The first gap of the optical superlattice −2 cos 2x − 3 cos 4x + 2 cos 8x

An atom on the infinite line has H = −d²/dx² + V with V = −2 cos 2x − 3 cos 4x + 2 cos 8x, of period π, in recoil units. Bound the gap between bands 1 and 2.

Bounds are rounded outwards (lower ones down, upper ones up). Percentages, and bounds on the gap for this V, come from the printed numbers.

V is even, so by Floquet theory gap n lies between the levels aₙ and bₙ that grow out of cos nx and sin nx. Here they are a₁ and b₁, of antiperiod π. Subdividing the period proves V ≥ v = −4.25, against −7 from the amplitudes alone.

a₁ is the lowest level among cos x, cos 3x, cos 5x, …, where
V cos x = −cos x − 2.5 cos 3x − 1.5 cos 5x + cos 7x + cos 9x
V cos 3x = −2.5 cos x − 1.5 cos 7x + cos 11x
V cos 5x = −1.5 cos x − cos 7x − 1.5 cos 9x + cos 13x
Twice the mean of f(H − E)g, for f and g up to cos 5x, is the matrix

  [−E, −2.5, −1.5]
  [−2.5, 9 − E, 0]
  [−1.5, 0, 25 − E]

At E = −0.729 its pivots in Gaussian elimination (exact in sign) are 0.729, 1.16 and −0.255. As one is negative, min–max gives a₁ < −0.729. On the omitted waves H − E ≥ q² + v − E, where q ≥ 7 is the wave number. So the Schur complement is at least the matrix minus Σ uuᵀ/(q² + v − E), with u each wave's column of couplings. For the lower bound take E = −0.747:

omitted | u | denominator
cos 7x | (1, −1.5, −1) | 49 − 4.25 + 0.747 = 45.497
cos 9x | (1, 0, −1.5) | 81 − 4.25 + 0.747 = 77.497
cos 11x | (0, 1, 0) | 121 − 4.25 + 0.747 = 117.497
cos 13x | (0, 0, 1) | 169 − 4.25 + 0.747 = 165.497

The entries that change are
(1, 1): 0.747 − 1/45.497 − 1/77.497 ≈ 0.712117
(1, 2): −2.5 + 1.5/45.497 ≈ −2.467031
(1, 3): −1.5 + 1/45.497 + 1.5/77.497 ≈ −1.458665
(2, 2): 9.747 − 2.25/45.497 − 1/117.497 ≈ 9.689035
(2, 3): 0 − 1.5/45.497 ≈ −0.032969
(3, 3): 25.747 − 1/45.497 − 2.25/77.497 − 1/165.497 ≈ 25.689945

The pivots become 0.712, 1.14 and 0.0552. As none is negative, a₁ ≥ −0.747.

b₁ is the lowest level among sin x, sin 3x, sin 5x, …, where
V sin x = sin x + 0.5 sin 3x − 1.5 sin 5x − sin 7x + sin 9x
V sin 3x = 0.5 sin x − 2 sin 5x − 1.5 sin 7x + sin 11x
V sin 5x = −1.5 sin x − 2 sin 3x − sin 7x − 1.5 sin 9x + sin 13x
Up to sin 5x the matrix is

  [2 − E, 0.5, −1.5]
  [0.5, 9 − E, −2]
  [−1.5, −2, 25 − E]

At E = 1.883 its pivots are 0.117, 4.98 and −0.0193. As one is negative, b₁ < 1.883. For the lower bound take E = 1.849:

omitted | u | denominator
sin 7x | (−1, −1.5, −1) | 49 − 4.25 − 1.849 = 42.901
sin 9x | (1, 0, −1.5) | 81 − 4.25 − 1.849 = 74.901
sin 11x | (0, 1, 0) | 121 − 4.25 − 1.849 = 114.901
sin 13x | (0, 0, 1) | 169 − 4.25 − 1.849 = 162.901

The entries that change are
(1, 1): 0.151 − 1/42.901 − 1/74.901 ≈ 0.11434
(1, 2): 0.5 − 1.5/42.901 ≈ 0.46504
(1, 3): −1.5 − 1/42.901 + 1.5/74.901 ≈ −1.50328
(2, 2): 7.151 − 2.25/42.901 − 1/114.901 ≈ 7.08985
(2, 3): −2 − 1.5/42.901 ≈ −2.03496
(3, 3): 23.151 − 1/42.901 − 2.25/74.901 − 1/162.901 ≈ 23.09151

The pivots become 0.114, 5.20 and 0.126. As none is negative, b₁ ≥ 1.849.

So 2.578 ≤ b₁ − a₁ ≤ 2.63. With other numbers of waves in each sector:

waves | a₁ | b₁ | uncertainty/gap | time
1 | [−1.2, 0.1] | [1.76, 2.01] | 60% | 10 ms
2 | [−0.77, −0.64] | [1.83, 1.97] | 10% | 21 ms
3 | [−0.747, −0.729] | [1.849, 1.883] | 2.0% | 9 ms
4 | [−0.747, −0.735] | [1.851, 1.863] | 0.92% | 5 ms
5 | [−0.74614, −0.74545] | [1.852527, 1.852607] | 0.030% | 4 ms
6 | [−0.746110, −0.746075] | [1.852529, 1.852568] | 0.0028% | 5 ms
7 | [−0.74610883, −0.74610818] | [1.8525301, 1.8525325] | 0.00012% | 14 ms

The gap therefore lies in [2.59863828, 2.59864133].

A band's Wannier function is centred on x = 0 if its two edges have the same parity, and on π/2 otherwise (Kohn, Zak). Certified with up to 24 waves, and rounded outwards:

band | bottom | top | centre
1 | a₀ ≥ −0.97 | a₁ ≤ −0.74 | 0
2 | b₁ ≥ 1.85 | a₂ ≤ 3.12 | π/2
3 | b₂ ≥ 5.16 | b₃ ≤ 8.70 | 0

Changing one amplitude:

amplitude of cos 8x | a₁ − b₁
−2 | [−2.69, −2.68]
0 | [−2.65, −2.64]
1 | [−2.62, −2.61]
2 | [−2.60, −2.59]
4 | [−2.56, −2.55]
6 | [−2.53, −2.52]